Boundary terms in a cluster bound for the spinless t–V model on the Cairo pentagonal lattice at n = 1/3

Spinless fermions move on an infinite two-dimensional lattice with sites A, B, C, D, E and F in each cell. Each cell's bonds, with the far end's cell offset in brackets, are of two types:
  α: A–C, A–E, B–D, B–E, B–F(1,0), D–A(1,0), B–C(0,1), F–A(0,1)
  β: C–D, E–F
Coordination numbers are 4 for A and B, and 3 for C, D, E and F.

  H = Σ_bonds [−t T_ij + V n_i n_j],

with T_ij = c†_i c_j + h.c. and n_i = c†_i c_i. Here t = 1 and V = 2. There are n = 1/3 fermions per site, or 2 per cell, and e is the ground-state energy per site.

Take the cluster A00 B00 D00 E00 F00 C01 F10, with sites numbered 1 to 7 in that order. Sites are named by position, so B10 is site B of cell (1,0). Which equalities between the means of equivalent operators raise its lower bound on e most, starting from equal weights?

Bounds are rounded outwards (lower ones down, upper ones up). Gaps and percentages come from the printed numbers.

Averaging a ground state over the lattice's symmetries keeps its energy and gives equivalent terms equal means. The equivalent sites are A ~ B and C ~ D ~ E ~ F. So if a cluster operator h has the same total coefficient, for each type of term, as one cell of H − μ Σ n_i, then 6e − 2μ = ⟨h⟩, which is at least the lowest level λ of h over all sectors of particle number. Each bound has its own best μ, and a cluster's means refer to a mixture of the lowest states of h with the right density. The cluster has the bonds α 14 23 24 26 27, β 45. Equal weights give
  h = −1.6(T_14 + T_23 + T_24 + T_26 + T_27) − 2 T_45 + 3.2(n_1 n_4 + n_2 n_3 + n_2 n_4 + n_2 n_6 + n_2 n_7) + 4 n_4 n_5 − μ[(n_1 + n_2) + 0.8(n_3 + n_4 + n_5 + n_6 + n_7)],
and e ≥ −0.7825 at μ ≈ 0.90. The largest sector has 35 states. Some of the means that should agree are (uncertified)
  T_14 0.625, T_23 0.515, T_24 0.197, T_26 0.515, T_27 0.515;
  n_1 n_4 0.005, n_2 n_3 0.015, n_2 n_4 0.104, n_2 n_6 0.015, n_2 n_7 0.015;
  n_1 0.265, n_2 0.368;
  n_3 0.325, n_4 0.399, n_5 0.336, n_6 0.325, n_7 0.325.

Upper bounds come from trial states. Uncorrelated sites, filled at random, have energy 10/27. A Hartree–Fock state with about equal densities on equivalent sites gives e ≤ −0.4920. Separate strips holding 9/10 of the bonds, in matrix-product states of bond dimension 120, give e ≤ −0.4858. A gap is the distance from a lower bound to −0.4920, relative to the energy 10/27 + 0.4920 ≈ 0.8624 gained over the uncorrelated sites.

If operators O₁ and O₂ are equivalent in the lattice, a multiple of O₁ − O₂ may be added to h, and the best one forces ⟨O₁⟩ = ⟨O₂⟩. For the five types of operator whose means disagree most, among simple ones on up to three orbitals, imposing just the most violated relation gives
  T_15 − T_13, with mean 0.679: e ≥ −0.7532;
  T_14 − T_24, with mean 0.428: e ≥ −0.7518;
  T_67 − T_56, with mean 0.385: e ≥ −0.7684;
  T_36 − T_47, with mean 0.282: e ≥ −0.7685;
  n_2 T_15 − n_1 T_25, with mean 0.247: e ≥ −0.7594.
Each step below makes such trials and keeps the best, reoptimizing all coefficients. An arrow is a translation, and ~ another symmetry.
step | O₁ | O₂ | their sites | ⟨O₁⟩, ⟨O₂⟩ before | both after | lower bound | its rise as a share of the starting gap
1 | T_14 | T_24 | A00 E00 ~ B00 E00 | 0.625, 0.197 | 0.308 | −0.7518 | 11%
2 | T_67 | T_56 | C01 F10 ~ F00 C01 | 0.361, −0.157 | 0.123 | −0.7316 | 7.0%
3 | T_37 | T_34 | D00 F10 ~ D00 E00 | 0.464, 0.014 | 0.163 | −0.6991 | 11%
4 | n_2 T_45 | n_1 T_45 | B00 E00 F00 ~ A00 E00 F00 | 0.302, 0.020 | 0.195 | −0.6770 | 7.6%
5 | T_15 | T_13 | A00 F00 ~ A00 D00 | 0.440, −0.327 | 0.203 | −0.6629 | 4.9%
6 | n_5 | n_6 | F00 ~ C01 | 0.516, 0.121 | 0.457 | −0.6485 | 5.0%
7 | n_5 T_26 | n_3 T_14 | F00 B00 C01 ~ D00 A00 E00 | 0.276, 0.109 | 0.201 | −0.6433 | 1.8%
8 | T_23 | T_27 | B00 D00 ~ B00 F10 | 0.509, 0.224 | 0.425 | −0.6418 | 0.5%
9 | n_4 T_26 | n_3 T_24 | E00 B00 C01 ~ D00 B00 E00 | 0.112, 0.045 | 0.093 | −0.6393 | 0.9%
10 | n_7 T_34 | n_6 T_37 | F10 D00 E00 ~ C01 D00 F10 | 0.057, −0.043 | 0.033 | −0.6379 | 0.5%
11 | n_7 T_46 | n_3 T_67 | F10 E00 C01 ~ D00 C01 F10 | 0.060, −0.061 | 0.027 | −0.6366 | 0.4%
12 | n_1 n_5 | n_1 n_3 | A00 F00 ~ A00 D00 | 0.137, 0.085 | 0.101 | −0.6348 | 0.6%

At step 3 the largest mismatch, 0.468 between T_15 and T_13, would have gained 0.0157, against 0.0325 for the one kept. Steps 2, 3, 4, 5, 7, 9, 10, 11 and 12 bring in operators that h did not contain. Rounded to three decimals, the final certificate, at μ = 0.155, adds to h
  0.64(T_14 − T_24) + 0.528(T_67 − T_56) + 0.504(T_37 − T_34) + 0.629(n_2 T_45 − n_1 T_45) + 0.269(T_15 − T_13) + 0.317(n_5 − n_6) − 0.088(n_5 T_26 − n_3 T_14) + 0.13(T_23 − T_27) + 0.552(n_4 T_26 − n_3 T_24) + 0.189(n_7 T_34 − n_6 T_37) + 0.266(n_7 T_46 − n_3 T_67) + 0.384(n_1 n_5 − n_1 n_3).
With 0, 1, 2, … fermions the lowest levels are about 0.00, −4.119, −4.119, −4.118, −4.118, −3.57, 4.05, 19.07. The proved minimum gives e ≥ [−4.1192 + 0.155 × 2]/6 ≥ −0.6349. A separate certificate, not shown, has less rounded coefficients, and its own minimum over all particle numbers gives −0.6348.

Optimizing the weights of H's terms imposes 13 relations and gives −0.6909. Whole families add to that:
family | more relations | lower bound | share of that gap closed
+ n_k T_ij | 31 | −0.6313 | 30%
+ T_ij | 7 | −0.6335 | 29%
+ n_i n_j | 7 | −0.6751 | 7.9%
+ n_k n_i n_j | 9 | −0.6803 | 5.3%
+ the families on up to two orbitals together | 14 | −0.6259 | 33%
+ the families on up to three orbitals together | 54 | −0.6219 | 35%
The single families' largest mismatches at the optimized weights are n_6 T_25 0.095 against n_4 T_13 −0.087; T_15 0.566 against T_13 −0.221; n_2 n_5 0.100 against n_1 n_5 0.008; n_3 n_6 n_7 0.151 against n_3 n_4 n_6 0.081.
The last row took 0.4 s from a warm start, and the twelve chosen relations reach 92% of its gain over their starting point.

The gap 0.1299 of the best bound splits among the terms of H by the difference of their uncertified means:
term | coefficient per site | mean in the bound | in the best trial state | part of the gap
T_ij on α bonds | −4/3 | 0.40054 | 0.23270 | 0.2238
n_i n_j on α bonds | 8/3 | 0.03677 | 0.03580 | −0.0026
T_ij on β bonds | −1/3 | 0.58576 | 0.85853 | −0.0909
n_i n_j on β bonds | 2/3 | 0.01408 | 0.01331 | −0.0005
These approximate parts add up to 0.1298.

Result: −0.6219 ≤ e ≤ −0.4920, a gap of 15%. The lower bound comes from adding the families on up to three orbitals together, by a separate certificate that is not shown.